The anatomy of a DQG certificate for tetrachloromethane (CCl₄), (8e, 8o)

The model geometry is Td, with these bond lengths in Å: each C–Cl 1.77. H is the Coulomb Hamiltonian of 8 electrons in the 8 natural orbitals of a ¹A₁ CASSCF/def2-SVP solution, with 33 inner orbitals (13 a₁, 4 a₂, 8 b₁, 8 b₂) kept full. This finite model is defined by its integrals in double precision, and its lower bounds say nothing about the continuum.

Orbitals (C2v labels; main atomic weights):
1 (a₁): σ(C–Cl); Cl 3p 49%, C 2s 47%
2 (a₁): σ(C–Cl); Cl 3p 59%, C 2p 40%
3 (b₁): σ(C–Cl1, C–Cl2); Cl1/Cl2 3p 59%, C 2p 40%
4 (b₂): σ(C–Cl3, C–Cl4); Cl3/Cl4 3p 59%, C 2p 40%
5 (a₁): σ*(C–Cl); Cl 3p 50%, C 2s 45%
6 (a₁): σ*(C–Cl); C 2p 48%, Cl 3p 39%
7 (b₁): σ*(C–Cl1, C–Cl2); C 2p 48%, Cl1/Cl2 3p 37%
8 (b₂): σ*(C–Cl3, C–Cl4); C 2p 48%, Cl3/Cl4 3p 37%

The determinant Φ with occupations |22220000⟩ lies at −1875.1980 hartree. E is H's lowest singlet eigenvalue, in millihartree (mEh) from there, and −E will be called the correlation energy. Which spin and symmetry blocks of the D, Q and G conditions carry the lower bound, and which squares hold its slack?

Energy bounds are rounded outwards (lower ones down, upper ones up). The gaps and percentages that follow come from the printed numbers, except the channels' shares in Φ and Ψ, which are rounded to add up to 100%.

⟨H⟩ is linear in the one- and two-electron density matrices (the moments), so its minimum under conditions that every state obeys is a lower bound, here certified in interval arithmetic. The minimizing moments are called the optimum. With annihilators a, occupations n = a†a and their total N, ⟨B†B⟩ ≥ 0 for any linear combination B of monomials aa (D), a†a† (Q) or a†a (G). For aaa (T1) or a†aa (T2), the three-electron terms cancel in ⟨B†B + BB†⟩ ≥ 0. T2′ is ⟨B†B + CC†⟩ ≥ 0, where C is of type a†aa and B adds single annihilators to it. The moments are spin-invariant, and obey the sum rules ⟨X(N − 8)⟩ = ⟨XS_z⟩ = 0 for X = 1 or a†a. So the 8 electrons form 10 singlet and 18 triplet pairs, as do the 8 holes. The singlet operators are P(p,q) = (a_p↑a_q↓ + a_q↑a_p↓)/√2, P(p,p) = a_p↑a_p↓ and C(p,q) = (a†_p↑a_q↑ + a†_p↓a_q↓)/√2, and the triplets are represented by R(p,q) = a_p↑a_q↑ and M(p,q) = a†_p↑a_q↓. Each condition thus splits into a singlet and a triplet channel, which are matrices with a row for each operator.

Full CI (492 ¹A₁ functions) gives a state Ψ with the leading weights |22220000⟩ 0.939, |11221100⟩ 0.0060, |12121010⟩ 0.0060, |12211001⟩ 0.0060, |21120110⟩ 0.0058, |21210101⟩ 0.0058 and occupations 1.973, 1.967, 1.967, 1.967, 0.034, 0.030, 0.030, 0.030. Ψ proves E ≤ −103.236 and is numerically exact, so a lower bound's gap to that is its own slack. DQG gives E ≥ −115.73 in 0.4 s, a gap of 12.494 mEh, or 12% of the correlation energy.

The multipliers found write H − L = Σ w B†B, with L the bound and w ≥ 0 in mEh, up to the sum rules and the spin average. So in Φ the squares add up to −L = 115.73 mEh. These are the largest, with the leading terms of each normalized B (all such details are uncertified).
block | terms of B that annihilate Φ | its other terms | w | ⟨B†B⟩ in Φ | product
G singlet A₁ | 0.50 C(1,5) − 0.47 C(2,6) + 0.47 C(3,7) + … | −0.13 C(6,2) + 0.13 C(7,3) − 0.13 C(8,4) + 0.11 C(5,1) − 0.09 C(1,1) + … | 1179 | 0.059 | 69.6
G triplet A₁ | 0.50 M(1,5) − 0.47 M(2,6) + 0.47 M(3,7) + … | 0.08 M(6,2) − 0.08 M(7,3) + 0.08 M(8,4) − 0.05 M(5,1) | 420 | 0.023 | 9.66
D singlet A₁ | 0.55 P(6,6) + 0.55 P(7,7) + 0.55 P(8,8) + … | 0.10 P(1,1) + 0.05 P(2,2) + 0.05 P(3,3) + 0.05 P(4,4) | 227 | 0.019 | 4.31
Q singlet A₁ | 0.53 P†(1,1) + 0.48 P†(2,2) + 0.48 P†(3,3) + … | 0.07 P†(6,6) + 0.07 P†(7,7) + 0.07 P†(8,8) + 0.06 P†(5,5) | 201 | 0.020 | 4.02
That is 76% of the sum.

In Ψ they add up to the gap, and the bound would be exact if every B annihilated Ψ. These are the largest there.
block | terms of B that annihilate Φ | its other terms | w | ⟨B†B⟩ in Ψ | product
D singlet A₁ | 0.55 P(6,6) + 0.55 P(7,7) + 0.55 P(8,8) + … | 0.10 P(1,1) + 0.05 P(2,2) + 0.05 P(3,3) + 0.05 P(4,4) | 227 | 0.0035 | 0.795
G singlet A₁ | 0.57 C(1,6) + 0.41 C(1,2) − 0.40 C(2,5) + … | −0.14 C(3,3) + 0.14 C(4,4) − 0.04 C(5,2) + 0.04 C(6,1) + … | 551 | 0.0012 | 0.661
G singlet B₁ | 0.57 C(1,7) − 0.41 C(1,3) + 0.40 C(3,5) + … | 0.04 C(5,3) + 0.04 C(7,1) + … | 551 | 0.0012 | 0.661
G singlet B₂ | 0.57 C(1,8) + 0.41 C(1,4) − 0.40 C(4,5) + … | −0.04 C(5,4) + 0.04 C(8,1) + … | 551 | 0.0012 | 0.661
That is 22% of the sum.

Each channel's share of those two sums, over all its squares before rounding, and the bound without it:
channel | rows | in Φ | in Ψ | E ≥ without it | factor on the gap
D singlet | 36 | 7% | 12% | −118.67 | ×1.24
D triplet | 28 | < 1% | 2% | −115.76 | ×1.00
Q singlet | 36 | 7% | 6% | −118.03 | ×1.18
Q triplet | 28 | < 1% | 7% | −115.80 | ×1.01
G singlet | 64 | 70% | 56% | −680 | ×46.2
G triplet | 64 | 16% | 17% | −123.6 | ×1.63

Without the G singlet, the optimum violates G, for example on orbitals 1, 2 [σ(C–Cl)] and 5, 6 [σ*(C–Cl)]. Take B₁ = a†₅↓a₁↓, B₂ = a†₆↑a₂↑ and B₃ = a†₁↑a₅↑.
rounded mean of | Ψ | optimum
B₁†B₁ = n₁↓(1−n₅↓) = n₁↓ − n₁↓n₅↓ | 0.978 | 0.897
B₂†B₂ = n₂↑(1−n₆↑) = n₂↑ − n₂↑n₆↑ | 0.980 | 0.895
B₃†B₃ = (1−n₁↑)n₅↑ = n₅↑ − n₁↑n₅↑ | 0.009 | 0.103
B₁†B₂ = a†₁↓a₅↓a†₆↑a₂↑ = −a†₁↓a†₆↑a₅↓a₂↑ | −0.005 | 0.000
B₁†B₃ = a†₁↓a₅↓a†₁↑a₅↑ = a†₁↑a†₁↓a₅↓a₅↑ | −0.042 | −0.302
B₂†B₃ = a†₂↑a₆↑a†₁↑a₅↑ = a†₁↑a†₂↑a₆↑a₅↑ | 0.018 | 0.303
For B = B₁ − B₂ + 3B₃, the last column gives ⟨B†B⟩ = 0.897 + 0.895 + 9×0.103 − 2×0.000 − 6×0.302 − 6×0.303 = −0.911, against 1.689 in Ψ.

Without the G triplet, the optimum violates G, for example on orbitals 2 [σ(C–Cl)], 3 [σ(C–Cl1, C–Cl2)] and 8 [σ*(C–Cl3, C–Cl4)]. Take B₁ = a†₂↑a₂↓, B₂ = a†₃↑a₃↓ and B₃ = a†₈↑a₈↓.
rounded mean of | Ψ | optimum
B₁†B₁ = (1−n₂↑)n₂↓ = n₂↓ − n₂↑n₂↓ | 0.0109 | 0.0060
B₂†B₂ = (1−n₃↑)n₃↓ = n₃↓ − n₃↑n₃↓ | 0.0087 | 0.0033
B₃†B₃ = (1−n₈↑)n₈↓ = n₈↓ − n₈↑n₈↓ | 0.0087 | 0.0029
B₁†B₂ = a†₂↓a₂↑a†₃↑a₃↓ = a†₂↓a†₃↑a₃↓a₂↑ | −0.0029 | −0.0043
B₁†B₃ = a†₂↓a₂↑a†₈↑a₈↓ = a†₂↓a†₈↑a₈↓a₂↑ | 0.0010 | 0.0026
B₂†B₃ = a†₃↓a₃↑a†₈↑a₈↓ = a†₃↓a†₈↑a₈↓a₃↑ | 0.0005 | 0.0034
For B = B₁ + B₂ − B₃, the last column gives ⟨B†B⟩ = 0.0060 + 0.0033 + 0.0029 − 2×0.0043 − 2×0.0026 − 2×0.0034 = −0.0084, against 0.0195 in Ψ.

Without the D singlet, the optimum violates D, for example on orbitals 1 [σ(C–Cl)], 7 [σ*(C–Cl1, C–Cl2)] and 8 [σ*(C–Cl3, C–Cl4)]. Take B₁ = a₁↓a₁↑, B₂ = a₇↓a₇↑ and B₃ = a₈↓a₈↑.
rounded mean of | Ψ | optimum
B₁†B₁ = n₁↑n₁↓ | 0.977 | 0.979
B₂†B₂ = n₇↑n₇↓ | 0.006 | 0.007
B₃†B₃ = n₈↑n₈↓ | 0.006 | 0.007
B₁†B₂ = a†₁↑a†₁↓a₇↓a₇↑ | −0.023 | −0.074
B₁†B₃ = a†₁↑a†₁↓a₈↓a₈↑ | −0.023 | −0.074
B₂†B₃ = a†₇↑a†₇↓a₈↓a₈↑ | 0.001 | −0.007
For B = B₁ + 5B₂ + 5B₃, the last column gives ⟨B†B⟩ = 0.979 + 25×0.007 + 25×0.007 − 10×0.074 − 10×0.074 − 50×0.007 = −0.501, against 0.867 in Ψ.

Without the Q singlet, the optimum violates Q, for example on orbitals 2 [σ(C–Cl)] and 6 [σ*(C–Cl)]. Take B₁ = a†₆↑a†₆↓ and B₂ = a†₂↑a†₂↓.
rounded mean of | Ψ | optimum
B₁†B₁ = (1−n₆↑)(1−n₆↓) = 1 − n₆↑ − n₆↓ + n₆↑n₆↓ | 0.975 | 0.975
B₂†B₂ = (1−n₂↑)(1−n₂↓) = 1 − n₂↑ − n₂↓ + n₂↑n₂↓ | 0.005 | −0.001
B₁†B₂ = a₆↓a₆↑a†₂↑a†₂↓ = a†₂↑a†₂↓a₆↓a₆↑ | −0.059 | −0.064
The last column's −0.001 for B₂ is already impossible, and the cross term makes it worse. For B = B₁ + 10B₂, ⟨B†B⟩ = 0.975 − 100×0.001 − 20×0.064 = −0.405, against 0.295 in Ψ.

Dropping a single symmetry block of G gives these lower bounds, and factors on the gap.
symmetry | rows | singlet | triplet
A₁ | 24 | −680 (×46.2) | −123.11 (×1.59)
A₂ | 8 | −116.74 (×1.08) | −115.73 (×1.00)
B₁ | 16 | −125.1 (×1.75) | −116.47 (×1.06)
B₂ | 16 | −125.1 (×1.75) | −116.47 (×1.06)

Adding three-index channels to DQG, one at a time:
added | rows | E ≥ | gap closed | seconds
T1 doublet | 168 | −106.54 | 74% | 0.7
T1 quartet | 56 | −113.78 | 16% | 0.4
T2′ doublet | 520 | −103.664 | 97% | 2.4
T2′ quartet | 224 | −107.03 | 70% | 0.8
all four | 968 | −103.664 | 97% | 3.7